Rydberg blockade on a king's graph with vacancies (12 atoms), at detuning Δ = 3

12 atoms sit on a square grid of spacing 1 (dots are empty):
  .  1  2  3  4
  5  6  .  7  8
  .  9 10 11 12
A radius of 1.6 blockades 24 pairs: 1–2, 1–5, 1–6, 2–3, 2–6, 2–7, 3–4, 3–7, 3–8, 4–7, 4–8, 5–6, 5–9, 6–9, 6–10, 7–8, 7–10, 7–11, 7–12, 8–11, 8–12, 9–10, 10–11, 11–12. No such pair may be doubly excited. In units of half the Rabi frequency, H = −Σ σˣᵢ − Δk on the allowed configurations, where k counts excited atoms and Δ = 3. Bound the lowest energy E₀.

Bounds, including those on Hψ/ψ, ⟨k⟩ and the cliques' levels, are rounded outwards (lower ones down, upper ones up) unless marked ≈. Widths come from the printed bounds.

Keeping the blockade only inside the cliques {1,2,6}, {3,4,7,8}, {5,9}, {10,11}, {12} enlarges the space, which can only lower the energy. Each clique is then a superatom whose drive grows as √size, with lowest level −(3 + √(9 + 4×4))/2 = −4, −(3 + √(9 + 4×3))/2 > −3.792, −(3 + √(9 + 4×2))/2 > −3.562 and −(3 + √(9 + 4×1))/2 > −3.303, so E₀ ≥ −4 − 3.792 − 2×3.562 − 3.303 = −18.219.

Off-diagonal elements are ≤ 0, so E₀ ≥ min Hψ/ψ for any ψ > 0 (Barta). The N(k) configurations with k excitations leave at most F(k) atoms free to be excited. Take ψ = 1.52ᵏ. Then Hψ/ψ (last column) is lowest for an excited set that leaves the most free:
k | N | such a set | its free atoms | F | −k/1.52 − 3k − 1.52F ≥
0 | 1 | {} | {1…12} | 12 | −18.24
1 | 12 | {1} | {3,4,7…12} | 8 | −15.82
2 | 42 | {1,9} | {3,4,7,8,11,12} | 6 | −16.44
3 | 46 | {2,4,5} | {10,11,12} | 3 | −15.54
4 | 16 | {2,4,5,10} | {12} | 1 | −16.16
5 | 1 | {2,4,5,10,12} | {} | 0 | −18.29
So this ψ gives E₀ ≥ −18.29. From above, ψ = 8.3ᵏ weights the rows by N×68.89ᵏ, mostly k = 4 (18.7%) and k = 5 (80.5%). The unrounded weights give ⟨k⟩ ≥ 4.797, so E₀ ≤ −(3 + 2/8.3)⟨k⟩ ≤ −15.54.

Now let ψ be any function of k. Barta gives E₀ ≥ −16.81 if every ratio r(k) = ψ(k+1)/ψ(k) has F(k)r(k) ≤ 16.81 − 3k − k/r(k−1). Rounding each down:
  r(0) = 16.81/12 → 1.4
  r(1) = (16.81 − 3 − 1/1.4)/8 → 1.636
  r(2) = (16.81 − 6 − 2/1.636)/6 → 1.597
  r(3) = (16.81 − 9 − 3/1.597)/3 → 1.977
  r(4) = (16.81 − 12 − 4/1.977)/1 → 2.786
and finally 16.81 − 15 − 5/2.786 ≈ 0.015 ≥ 0. This is a tridiagonal eigenproblem with squared off-diagonals (k+1)F(k) = 12, 16, 18, 12, 5. Rayleigh's upper bound replaces F(k) by its mean (k+1)N(k+1)/N(k), giving 12, 2²×42/12 ≈ 14.0, 3²×46/42 ≈ 9.86, 4²×16/46 ≈ 5.57, 5²×1/16 ≈ 1.56.

Or each excited atom brings its own factor:
atoms | neighbours | factor | true occupation ≈
1, 9 | 1: {2,5,6} | 0.81 | 0.001
4, 12 | 4: {3,7,8} | 2.6 | 0.91
5 | 5: {1,6,9} | 2.61 | 0.91
2, 10 | 2: {1,3,6,7} | 2.61 | 0.91
3, 11 | 3: {2,4,7,8} | 0.81 | 0.001
6 | 6: {1,2,5,9,10} | 0.18 | <0.0001
8 | 8: {3,4,7,11,12} | 0.27 | 0.001
7 | 7: {2,3,4,8,10,11,12} | 0.18 | <0.0001
Of the 118 configurations, none is worse than the first of these three:
  {6,7} excited, none free: −6 − 2/0.18 ≥ −17.112
  {3,6,11} excited, none free: −9 − 2/0.81 − 1/0.18 ≥ −17.025
  {1,7,9} excited, none free: −9 − 2/0.81 − 1/0.18 ≥ −17.025
So E₀ ≥ −17.112, against −18.29 with one factor.

Barta's and Rayleigh's bounds, each optimized separately, with parameters counted after symmetry and widths relative to the 1.5245 that driving provably gains below −15:
  ψ(k), from the two tridiagonal eigenvalues (5 parameters): [−16.8016, −15.6053], 78%
  a factor per excited atom (8 parameters): [−16.9182, −16.5241], 26%
  × a function of k (12 parameters): [−16.5858, −16.5242], 4.0%
  × a factor per free atom (19 parameters): [−16.5282, −16.5245], 0.24%
  × pair factors at distance 2 in the blockade graph (29 parameters): [−16.5258, −16.5245], 0.085%
  eigenvector (all 118 configurations): [−16.5246, −16.5245]

With 29 parameters, the ψ found by minimizing ⟨H⟩ has min Hψ/ψ ≈ −18.10, while Barta's best ψ has ⟨H⟩ ≈ −16.52433.

Eigenvectors also give E₀ ≥ −15.3909 at Δ = 2.75 and −17.673 at 3.25. By concavity in Δ, the ground state's ⟨k⟩ lies between 4(16.5245 − 15.3909) = 4.5344 and 4(17.673 − 16.5245) = 4.594. So a measurement finds the one maximum independent set with probability ≥ ⟨k⟩ − 4 ≥ 0.5344 (numerically 0.64).